Weighted Anderson clusters for a spin-(½, 1, ½, ½, 1) Heisenberg strip with five sites, two triangles, one square and one pendant spin per cell

Each cell n ∈ ℤ has spins aₙ, bₙ, cₙ, dₙ and fₙ of lengths ½, 1, ½, ½ and 1 (ħ = 1), and

H = Σₙ [−aₙ·bₙ + aₙ·cₙ + aₙ·dₙ + cₙ·fₙ − cₙ·aₙ₊₁ + dₙ·fₙ − fₙ·aₙ₊₁ + fₙ·cₙ₊₁].

Bound the ground-state energy per cell, e, by sharing each coupling among its copies in a finite cluster, equally and then optimally.

Gaps come from the printed, rounded bounds.

If the translates of K add up to H, then e is at least K's lowest level. All bounds are verified and rounded outwards. On the consecutive sites f₁, a₂, b₂, c₂, d₂, f₂, a₃ (written f₁…a₃), equal shares give

K = −a₂·b₂ + a₂·c₂ + a₂·d₂ + c₂·f₂ − c₂·a₃ + d₂·f₂ − (1/2) (f₁·a₂ + f₂·a₃) + f₁·c₂.

The lowest sectors of K begin at −2.879 for total spin 0 (13 multiplets), −3.305 for 1 (30), −3.668 for 2 (29) and −3.704 for 3 (17). So e ≥ −3.704.

The lowest multiplet has ⟨f₁·a₂⟩ = 0.48 and ⟨f₂·a₃⟩ = 0.36. To first order, moving part of a negative coupling to a copy with a lower mean raises the level. Optimizing and rounding gives

K = −a₂·b₂ + a₂·c₂ + a₂·d₂ + c₂·f₂ − c₂·a₃ + d₂·f₂ + 0.4 f₁·a₂ − 1.4 f₂·a₃ + f₁·c₂.

The lowest sectors of K begin at −3.291 for total spin 0, −3.454 for 1, −3.625 for 2 and −3.647 for 3. So e ≥ −3.647.

Matrix-product states of bond dimension χ give e ≤ −3.370 (χ = 2), −3.531 (χ = 4), −3.543 (χ = 8) and −3.544 (χ = 16 to 48). For 9 of the 19 clusters tried, picked by their results, the table has the lower bound with equal shares, that level's total spin, and the bound with optimized shares. A gap is the distance to −3.544 as a fraction of |e| ≈ 3.544.

cluster | spins | states | equal shares | total spin | gap | optimized | gap | time
f₁…a₃ | 7 | 432 | −3.704 | 3 | 4.5% | −3.647 | 2.9% | 0.04 s
a₁…c₂ | 8 | 864 | −3.828 | 5/2 | 8.0% | −3.814 | 7.6% | 0.05 s
b₁…d₂ | 8 | 864 | −3.946 | degenerate | 11% | −3.946 | 11% | 0.01 s
c₁…f₂ | 8 | 864 | −3.646 | 3/2 | 2.9% | −3.630 | 2.4% | 0.06 s
d₁…a₃ | 8 | 864 | −3.718 | 5/2 | 4.9% | −3.646 | 2.9% | 0.06 s
f₁…b₃ | 8 | 1296 | −3.726 | 4 | 5.1% | −3.647 | 2.9% | 0.07 s
c₁…a₃ | 9 | 1728 | −3.683 | 2 | 3.9% | −3.614 | 2.0% | 0.1 s
a₁…f₂ | 10 | 5184 | −3.686 | 3 | 4.0% | −3.608 | 1.8% | 0.2 s
a₁…a₃ | 11 | 10368 | −3.686 | 7/2 | 4.0% | −3.595 | 1.4% | 0.7 s

So −3.595 ≤ e ≤ −3.544. The lower bound comes from the row a₁…a₃, by a separate certificate that is not printed. The cluster b₁…d₂, which cuts a₁·b₁, a₁·c₁, a₁·d₁, f₀·c₁ on the left and c₂·f₂, c₂·a₃, d₂·f₂ on the right, leaves an optimized gap of 0.402, which is 4.7 times the 0.086 of c₁…f₂, which cuts a₁·c₁, a₁·d₁, f₀·c₁ on the left and c₂·a₃, f₂·a₃, f₂·c₃ on the right. On c₁…a₃ optimizing gains 0.069. With the rest kept equal, reweighting cₙ·fₙ and dₙ·fₙ alone recovers 99.8% of the unrounded gain; cₙ·aₙ₊₁ and fₙ·aₙ₊₁ alone, 54% (separate gains need not add up).

On a₁…a₃, the rounded shares below, listed from left to right, prove e ≥ −3.596. This cluster's −3.595 in the table above uses the shares before rounding. At the optimum, some state of the lowest level gives all copies of a term one mean. The means are uncertified.

term | copies' means at equal shares | new shares | common mean at the optimum | trial state
aₙ·bₙ | 0.42, 0.46 | 0, −1 | 0.453 | 0.447
aₙ·cₙ | −0.45, −0.28 | −0.02, 1.02 | −0.336 | −0.354
aₙ·dₙ | −0.40, −0.35 | 0.26, 0.74 | −0.374 | −0.360
cₙ·fₙ | −0.70, −0.49 | 0.29, 0.71 | −0.616 | −0.600
cₙ·aₙ₊₁ | −0.11, −0.08 | −0.62, −0.38 | −0.114 | −0.110
dₙ·fₙ | −0.73, −0.84 | 0.54, 0.46 | −0.787 | −0.794
fₙ·aₙ₊₁ | 0.37, 0.43 | −0.7, −0.3 | 0.416 | 0.416
fₙ·cₙ₊₁ | −0.83 | 1 | −0.725 | −0.684

With coupling J on aₙ·cₙ, aₙ·dₙ, cₙ·fₙ, dₙ·fₙ and fₙ·cₙ₊₁, the cluster f₁…a₃ has these rounded best shares. The upper bounds use χ ≤ 16.

J | equal-share bound | shares of fₙ·aₙ₊₁ | e ≥ | e ≤
0.25 | −1.649 | −0.125, −0.875 | −1.618 | −1.561
0.5 | −2.286 | 0.15, −1.15 | −2.242 | −2.170
1.5 | −5.155 | 0.68, −1.68 | −5.092 | −4.949
2 | −6.617 | 0.75, −1.75 | −6.550 | −6.365